Local energies of the spin-1 Ising bond-alternating chain with single-ion anisotropy and a field along x

Each cell n ∈ ℤ has spins aₙ and bₙ of length 1 (ħ = 1), and

H = Σₙ [−aᶻₙbᶻₙ + 0.5 bᶻₙaᶻₙ₊₁ − (aᶻₙ)² − (bᶻₙ)² − 1.5 (aˣₙ + bˣₙ)].

Bound the ground-state energy per cell, e, by Barta's inequality with Jastrow functions.

Bounds are rounded outwards (lower ones down, upper ones and ⟨H⟩ up), but values after ≈ are rounded to the nearest. Gaps come from the printed bounds.

No off-diagonal element in the z basis is positive. The ground state is then nonnegative, so for any ψ > 0, e is an average of the local energy Hψ/ψ per cell over configurations, and at least its minimum. For spins of length s and z component m, put ψ = φ Π √binomial(2s, s + m). A step from m to m ± 1 then contributes s ∓ m in place of a square root. A pattern lists the sites in the order a₁, b₁, a₂, … and repeats. In patterns, +, 0 and − are m = 1, 0 and −1.

For φ = 1 the local energy is −5.5 on ++, −4 on +0, −4.5 on +−, −3 on 00, −5.25 on ++0− and −6.5 on ++−−, and a search of all patterns finds nothing lower than −6.5.

For φ = Πₙ u^((aᶻₙ)² + (bᶻₙ)²), lowering aᶻₙ multiplies φ by u^(−2aᶻₙ + 1); lowering bᶻₙ, by u^(−2bᶻₙ + 1) (with the values before the move).

pattern | local energy | at u = 5/3
++ | −2.5 − 3u⁻¹ | −4.3000
+0 | −1 − 1.5(u⁻¹ + u) | −4.4000
+− | −1.5 − 3u⁻¹ | −3.3000
00 | −3u | −5.0000
++00 | −1.5 − 1.5(u⁻¹ + u) | −4.9000
++−− | −3.5 − 3u⁻¹ | −5.3000

Each piece of the local energy depends on at most two consecutive spins, so a configuration is a path through overlapping words, and the lowest is a cycle. The table shows a few, including the lowest from a search of them all, the pattern ++−−, so e ≥ −5.3.

For φ = Πₙ u^((aᶻₙ)² + (bᶻₙ)²) v^(aᶻₙbᶻₙ) w^(bᶻₙaᶻₙ₊₁), lowering aᶻₙ multiplies φ by u^(−2aᶻₙ + 1) v^(−bᶻₙ) w^(−bᶻₙ₋₁); lowering bᶻₙ, by u^(−2bᶻₙ + 1) v^(−aᶻₙ) w^(−aᶻₙ₊₁).

pattern | local energy | at u = 3/2, v = 4/3, w = 3/4
++ | −2.5 − 3u⁻¹v⁻¹w⁻¹ | −4.5000
+0 | −1 − 1.5u⁻¹ − 0.75(uv⁻¹w⁻¹ + uvw) | −4.2500
+− | −1.5 − 3u⁻¹vw | −3.5000
00 | −3u | −4.5000
++−− | −3.5 − 3u⁻¹v⁻¹w | −4.6250
+0−0 | −1 − 1.5u⁻¹ − 0.75(uv⁻¹w + uvw⁻¹) | −4.6328
+−−+ | −0.5 − 3u⁻¹vw⁻¹ | −4.0556
++0−−0 | −1.5 − u⁻¹v⁻¹ − u⁻¹w⁻¹ − 0.5(uv⁻¹w + uvw⁻¹) | −4.6441

With words of three spins, the search finds no cycle below the pattern ++0−−0, so e ≥ −2675/576 ≈ −4.6441.

For φ = Πₙ u^((aᶻₙ)² + (bᶻₙ)²) v^(aᶻₙbᶻₙ) w^(aᶻₙaᶻₙ₊₁ + bᶻₙbᶻₙ₊₁) t^(bᶻₙaᶻₙ₊₁), lowering aᶻₙ multiplies φ by u^(−2aᶻₙ + 1) v^(−bᶻₙ) w^(−aᶻₙ₋₁ − aᶻₙ₊₁) t^(−bᶻₙ₋₁); lowering bᶻₙ, by u^(−2bᶻₙ + 1) v^(−aᶻₙ) w^(−bᶻₙ₋₁ − bᶻₙ₊₁) t^(−aᶻₙ₊₁).

pattern | local energy | at u = 4/3, v = 3/2, w = 21/22, t = 19/24
++ | −2.5 − 3u⁻¹v⁻¹w⁻²t⁻¹ | −4.5795
+0 | −1 − 1.5u⁻¹w⁻² − 0.75(uv⁻¹t⁻¹ + uvt) | −4.2643
+− | −1.5 − 3u⁻¹vw⁻²t | −4.4324
00 | −3u | −4.0000
++−− | −3.5 − 3u⁻¹v⁻¹w²t | −4.5820
+++−−−−+ | −1.5 − 1.5(u⁻¹v⁻¹t⁻¹ + u⁻¹vt⁻¹) | −4.5789
++0−+0−−0+−0 | −11/6 − u⁻¹v⁻¹w − u⁻¹wt − 0.5(uv⁻¹w²t + uvw⁻²t⁻¹) | −4.5843

With words of five spins, the search finds no cycle below the pattern ++0−+0−−0+−0, so e ≥ −4.5843.

A matrix-product state of bond dimension 32 gives e ≤ −4.455. Each row below optimizes one factor for every product of z components of its type and of even degree. Distances count places in the order above. The factors printed above were simplified, so a row of the same type can do better. A gap is the distance to −4.455 as a fraction of that bound's depth below the infinite-temperature energy of −4/3.

products | factors | e ≥ | gap | some lowest patterns | ⟨H⟩ in ψ | time
one site | 2 | −5.224 | 25% | 00, ++−− | −4.095 | 0.01 s
pairs, distance ≤ 1 | 4 | −4.624 | 5.4% | ++−−, +0−0, +−−+ | −4.422 | 0.02 s
pairs, distance ≤ 2 | 6 | −4.584 | 4.1% | ++, ++−−, +++−−−−+ | −4.429 | 0.02 s
pairs, distance ≤ 3 | 8 | −4.575 | 3.8% | ++, −+, −− | −4.429 | 0.08 s
pairs, distance ≤ 4 | 10 | −4.568 | 3.6% | ++−0, 0+−−, ++++++−−−−−− | not computed | 0.6 s
degree ≤ 4, distance ≤ 1 | 6 | −4.592 | 4.4% | 00, ++−−, +0−0 | −4.424 | 0.03 s
degree ≤ 4, distance ≤ 2 | 16 | −4.515 | 1.9% | ++00, ++−−, +00−−00+ | −4.444 | 0.09 s

So local energies and that state give −4.515 ≤ e ≤ −4.455. The lower bound comes from the optimized factors of the row “degree ≤ 4, distance ≤ 2”, by a separate certificate that is not printed. For comparison, locally translation-invariant density matrices on four spins give e ≥ −4.487 (0.09 s), a gap of 0.032, which is 1.9 times narrower than the 0.060 of local energies. Altogether, with those density matrices, −4.487 ≤ e ≤ −4.455.